LiHe⁴⁺ at a bond length of 2: a lower bound from the local energy, built term by term

An electron moves around two fixed nuclei on the z axis: A, of charge 3, at z = −1, and B, of charge 2, at z = 1. Its distances are a from A and b from B. E is the ground-state energy. In atomic units, without the constant Coulomb energy between A and B,
  H = −∇²/2 + V, with V = −3/a − 2/b.
A large variational calculation gives E ≈ −5.50937 (computed), and the continuum starts at 0. The task is to prove a lower bound without a basis set.

Use the prolate spheroidal coordinates λ = (a + b)/2 and μ = (a − b)/2, and let p = λ² − μ², so that λ ≥ 1, −1 ≤ μ ≤ 1 and V = μ/p − 5λ/p. The lowest state is unique and has no nodes, so it is a function of λ and μ. With Δ = ∇²,
  |∇λ|² = (λ² − 1)/p, |∇μ|² = (1 − μ²)/p, ∇λ·∇μ = 0, Δλ = 2λ/p, Δμ = −2μ/p.

The local energy of φ = exp(−S) is
  W = Hφ/φ = V + ΔS/2 − |∇S|²/2.
For any state ψ of this form, integration by parts gives ⟨ψ|H − W|ψ⟩ = ∫|∇ψ − ψ∇φ/φ|²/2 ≥ 0, so E ≥ inf W (Barta's inequality). Here S must be finite inside the region. It may have cusps, but no kink across a surface, which would add a delta function to W. W is concave in the coefficients of S, so optimizing them is a convex problem with one constraint for each configuration, and only a few constraints are active. Adding a multiple of f to S changes W at the rate Δf/2 − ∇S·∇f. It can raise the best bound by at most its coefficient times the sum of these rates, weighted by the active constraints' Lagrange multipliers. Limits are for ε → 0⁺. Where W diverges, the constraint is that its leading coefficient is not negative, and the rates are those of that coefficient. The rates use the printed coefficients. Multipliers and optimized values are only computed. The multipliers add up to 1, apart from those where W diverges, and negligible ones are left out. “Proved” means that W ≥ the bound, with its denominators cleared, was verified rigorously for all configurations by Bernstein subdivision. Proved bounds are rounded down, and the gaps and their percentages come from the bounds and E as printed.

Start with S = αλ + βμ, for which
  W = −α²(λ² − 1)/(2p) − β²(1 − μ²)/(2p) + (α − 5)λ/p + (1 − β)μ/p.
With β = 1 and α = 5, E ≥ −12.5 is proved, which leaves a gap of 7.0 to the computed E.
At the optimum, the active constraints are:
  (1) λ = 1.5, μ = 1 (on the axis, 0.50 from B): W = −α²/2 + 6α/5 − 4β/5 − 26/5, multiplier 1
  (2) λ = 1, μ = ε − 1 (at A): εW → α/2 + β/2 − 3, multiplier 4.6
  (3) λ = 1 + ε, μ = 1 (at B): εW → α/2 − β/2 − 2, multiplier 3
Constraint (1) lies on μ = 1, where
  W = −α²/2 + (1 − β)/(λ² − 1) + (α − 5)λ/(λ² − 1).

Each new term comes from a scan of simple ones, with constants sized from the variational wave function. Every candidate in turn is added, with all the coefficients roughly optimized, and one is picked by how much of the gap it closes, with a penalty for a long Δf. The other candidates shown are sampled afterwards, favouring those that gain, but leaving out any that beat it or nearly tie. Pairs of the candidates shown are tried too, though some may be skipped. A pair is kept only if it looks clearly better than those tried that include the term picked and have no tiny coefficient. The search also tries dropping a term that it added earlier, or changing any constant in it. These tries are reported only when they are adopted.

Round 1. About 35 candidates are tried for a term γf, including these:
  f = ln(2 + λ + μ), Δf = (2(λ − μ)/(2 + λ + μ) + (μ² − λ²)/(2 + λ + μ)²)/p.
  f = 1/λ, Δf = −2/(λ³p).
  f = λ/(3 + λ), Δf = (2λ/(3 + λ) + 2(1 − 2λ²)/(3 + λ)² + 2(λ³ − λ)/(3 + λ)³)/p.
  f = ln(1.5 − μ), Δf = (2μ/(1.5 − μ) − (1 − μ²)/(1.5 − μ)²)/p.
  f = μ²/(3 + λ), Δf = (2(1 − 3μ²)/(3 + λ) − 2λμ²/(3 + λ)² + 2μ²(λ² − 1)/(3 + λ)³)/p.
  f = ln(2 + μ), Δf = ((μ² − 1)/(2 + μ)² − 2μ/(2 + μ))/p.
With all the coefficients optimized again:
  f | rates at (1), (2), (3) | weighted sum | best γ | bound
  ln(2 + λ + μ) | −1.0, 0.5, 0 | 1.3 | no gain (meaning under about 1% of what is left to gain)
  1/λ | 2.0, −0.5, −0.5 | −1.8 | no gain
  λ/(3 + λ) | −0.60, 0.094, 0.094 | 0.11 | no gain
  ln(1.5 − μ) | 1.6, −0.2, 1 | 3.7 | 3.4 | −5.6
  μ²/(3 + λ) | −0.16, −0.28, −0.28 | −2.3 | −4.2 | −6.0
  ln(2 + μ) | −0.27, 0.5, −0.17 | 1.5 | 5.9 | −6.5
Keep ln(1.5 − μ), so that S = αλ + βμ + γ ln(1.5 − μ).
With γ = 3.4, β = 4.33 and α = 3.1, E ≥ −5.622 is proved, which leaves a gap of 0.11.
At the optimum, the active constraints are:
  (1) λ = 1.174, μ = −0.85 (0.32 from A): multiplier 0.92
  (2) λ = 1.175, μ = 0.83 (0.35 from B): multiplier 0.08

Round 2. About 35 candidates are tried for a term δf, including these:
  f = ln(0.5 + λ + μ), Δf = (2(λ − μ)/(0.5 + λ + μ) + (μ² − λ²)/(0.5 + λ + μ)²)/p.
  f = 1/λ.
  f = ln(5 + λ²), Δf = (2(3λ² − 1)/(5 + λ²) + 4(λ² − λ⁴)/(5 + λ²)²)/p.
  f = μ²/(0.5 + μ²), Δf = 4(1 − 9μ² + 2μ⁴)/((1 + 2μ²)³(λ² − μ²)).
  f = μ², Δf = 2(1 − 3μ²)/p.
  f = μ³, Δf = 6(μ − 2μ³)/p.
With all the coefficients optimized again:
  f | rates at (1), (2) | weighted sum | best δ | bound
  ln(0.5 + λ + μ) | −0.64, −0.43 | −0.62 | −0.046 | −5.597
  1/λ | 0.36, 0.34 | 0.36 | 0.078 | −5.594
  ln(5 + λ²) | 0.052, 0.046 | 0.052 | 0.60 | −5.590
  μ²/(0.5 + μ²) | −0.24, −0.72 | −0.28 | −0.23 | −5.559
  μ² | 0.29, −0.99 | 0.19 | 0.099 | −5.608
  μ³ | −0.91, −0.67 | −0.89 | −0.067 | −5.572
Keep μ²/(0.5 + μ²), so that S = αλ + βμ + γ ln(1.5 − μ) + δμ²/(0.5 + μ²).
With δ = −0.23, γ = 3, β = 4.058 and α = 3.08, E ≥ −5.56 is proved, which leaves a gap of 0.051.
At the optimum, the active constraints are:
  (1) λ = 1.176, μ = −0.88 (0.30 from A): multiplier 0.82
  (2) λ = 1.17, μ = −0.3 (0.87 from A): multiplier 0.17
  (3) λ = 1.174, μ = 0.85 (0.32 from B): multiplier 0.01

Round 3. About 30 candidates are tried for a term ηf, including these:
  f = ln(1.2 + μ), Δf = ((μ² − 1)/(1.2 + μ)² − 2μ/(1.2 + μ))/p.
  f = ln(1 + λ² − μ²), Δf = (4(λ² − μ² − λ⁴ + μ⁴)/(1 + λ² − μ²)² − 2(2 − 3λ² − 3μ²)/(1 + λ² − μ²))/p.
  f = ln(2 − μ²), Δf = (2(3μ² − 1)/(2 − μ²) + 4(μ⁴ − μ²)/(2 − μ²)²)/p.
  f = μ²/(0.5 + λ), Δf = (2(1 − 3μ²)/(0.5 + λ) − 2λμ²/(0.5 + λ)² + 2μ²(λ² − 1)/(0.5 + λ)³)/p.
  f = μ⁵, Δf = 10(2μ³ − 3μ⁵)/p.
  f = 1/λ², Δf = 2(1/λ² − 3/λ⁴)/p.
  f = ln(λ), Δf = (1/λ² + 1)/p.
With all the coefficients optimized again:
  f | rates at (1), (2), (3) | weighted sum | best η | bound
  ln(1.2 + μ) | −0.68, −2.2, −0.54 | −0.94 | −0.0062 | −5.554
  ln(1 + λ² − μ²) | −0.35, −0.76, 0.34 | −0.41 | −0.025 | −5.550
  ln(2 − μ²) | −0.16, −0.91, 0.63 | −0.28 | −0.025 | −5.553
  μ²/(0.5 + λ) | −0.055, 1.0, −0.68 | 0.12 | 0.093 | −5.550
  μ⁵ | −1.4, −0.26, −0.024 | −1.2 | −0.0063 | −5.552
  1/λ² | 0.99, 0.43, 0.89 | 0.89 | 0.029 | −5.536
  ln(λ) | −0.23, −0.083, −0.20 | −0.20 | −0.15 | −5.530
Keep ln(λ), so that S = αλ + βμ + γ ln(1.5 − μ) + δμ²/(0.5 + μ²) + η ln(λ).
With η = −0.15, δ = −0.23, γ = 2.96, β = 4.03 and α = 3.213, E ≥ −5.531 is proved, which leaves a gap of 0.022.
At the optimum, the active constraints are:
  (1) λ = 1.306, μ = −0.88 (0.43 from A): multiplier 0.704
  (2) λ = 1, μ = −0.88 (between A and B, 0.12 from A): multiplier 0.13
  (3) λ = 1, μ = −0.3 (between A and B, 0.70 from A): multiplier 0.09
  (4) λ = 1.32, μ = −0.3 (1.0 from A): multiplier 0.07
  (5) λ = 1, μ = 0.85 (between A and B, 0.15 from B): multiplier 0.006
Constraint (2) lies on λ = 1, where
  W = (α + η − 5)/(1 − μ²) + (1 − β)μ/(1 − μ²) − 2δμ²/((1 − μ²)(0.5 + μ²)) + 2δμ⁴/((1 − μ²)(0.5 + μ²)²) + 2γμ/((1 − μ²)(3 − 2μ)) + δ/(0.5 + μ²) − 5δμ²/(0.5 + μ²)² + 4δμ⁴/(0.5 + μ²)³ − 2γ/(3 − 2μ)² − (β + 2δμ/(0.5 + μ²) − 2δμ³/(0.5 + μ²)² − 2γ/(3 − 2μ))²/2.

Round 4. About 25 candidates are tried for a term ζf, including these:
  f = μ⁵.
  f = μ³.
  f = ln(0.2 + λ + μ), Δf = (2(λ − μ)/(0.2 + λ + μ) + (μ² − λ²)/(0.2 + λ + μ)²)/p.
  f = 1/λ².
With all the coefficients optimized again:
  f | rates at (1), (2), (3), (4), (5) | weighted sum | best ζ | bound
  μ⁵ | −0.93, −3.8, −0.36, −0.20, −0.14 | −1.2 | −0.0062 | −5.5230
  μ³ | −0.082, −0.34, −1.5, −0.83, −2.7 | −0.31 | −0.028 | −5.5217
  ln(0.2 + λ + μ) | −2.4, 12, −1.9, −1.8, 0.46 | −0.42 | no gain
  1/λ² | 1.63, −8.87, −2.20, 0.960, −7.21 | −0.18 | −0.016 | −5.5270
Keep μ³, so that S = αλ + βμ + γ ln(1.5 − μ) + δμ²/(0.5 + μ²) + η ln(λ) + ζμ³.
With ζ = −0.028, η = −0.15, δ = −0.16, γ = 3.2, β = 4.233 and α = 3.21, E ≥ −5.5221 is proved, which leaves a gap of 0.013.
At the optimum, the active constraints are:
  (1) λ = 1.305, μ = −0.82 (0.49 from A): multiplier 0.504
  (2) λ = 1.31, μ = −1 (on the axis, 0.31 from A): multiplier 0.22
  (3) λ = 1, μ = −0.45 (between A and B, 0.55 from A): multiplier 0.15
  (4) λ = 1, μ = −0.83 (between A and B, 0.17 from A): multiplier 0.12
  (5) λ = 1, μ = 0.83 (between A and B, 0.17 from B): multiplier 0.006
  (6) λ = 1, μ = ε − 1 (at A): εW → α/2 + β/2 − γ/5 − 2δ/9 + 3ζ/2 + η/2 − 3, multiplier 0.24
Constraint (2) lies on μ = −1, where
  W = −η/(2λ²) + (45β − 18γ − 20δ + 135ζ + 45η − 45)/(45(λ² − 1)) + (α − 5)λ/(λ² − 1) − (η/λ + α)²/2.

Round 5. About 20 candidates are tried for a term κf, including these:
  f = ln(1.3 − μ²), Δf = (2(3μ² − 1)/(1.3 − μ²) + 4(μ⁴ − μ²)/(1.3 − μ²)²)/p.
  f = μ⁶, Δf = 6(5μ⁴ − 7μ⁶)/p.
  f = 1/λ².
  f = 1/(1.2 + μ), Δf = (2μ/(1.2 + μ)² + 2(1 − μ²)/(1.2 + μ)³)/p.
With all the coefficients optimized again:
  f | rates at (1), (2), (3), (4), (5), (6) | weighted sum | best κ | bound
  ln(1.3 − μ²) | −1.9, 9.3, −3.0, −5.9, 0.034, 3.3 | 0.72 | 0.00039 | −5.5216
  μ⁶ | 2.4, −8.4, 0.85, 7.7, 2.5, −3 | −0.29 | −0.0013 | −5.5215
  1/λ² | 1.5, 2.1, −2.5, −6.4, −6.4, −1 | −0.20 | −0.017 | −5.5189
  1/(1.2 + μ) | 6.7, −35, 6.2, 21, 0.60, −13 | −4.0 | −0.000071 | −5.5216
Keep 1/λ², so that S = αλ + βμ + γ ln(1.5 − μ) + δμ²/(0.5 + μ²) + η ln(λ) + ζμ³ + κ/λ².
With κ = −0.017, ζ = −0.028, η = −0.23, δ = −0.16, γ = 3.2, β = 4.2322 and α = 3.2572, E ≥ −5.5192 is proved, which leaves a gap of 0.0098.

In all, S = 3.2572λ + 4.2322μ + 3.2 ln(1.5 − μ) − 0.16μ²/(0.5 + μ²) − 0.23 ln(λ) − 0.028μ³ − 0.017/λ²
gives E ≥ −5.5192. The gap is 0.14% of the first one, and 0.18% of the binding energy. Optimized, all the terms give −5.5189, and leaving out one that was added earlier would give:
  without ln(1.5 − μ): −7.32
  without μ²/(0.5 + μ²): −5.540
  without ln(λ): −5.5277
  without μ³: −5.5270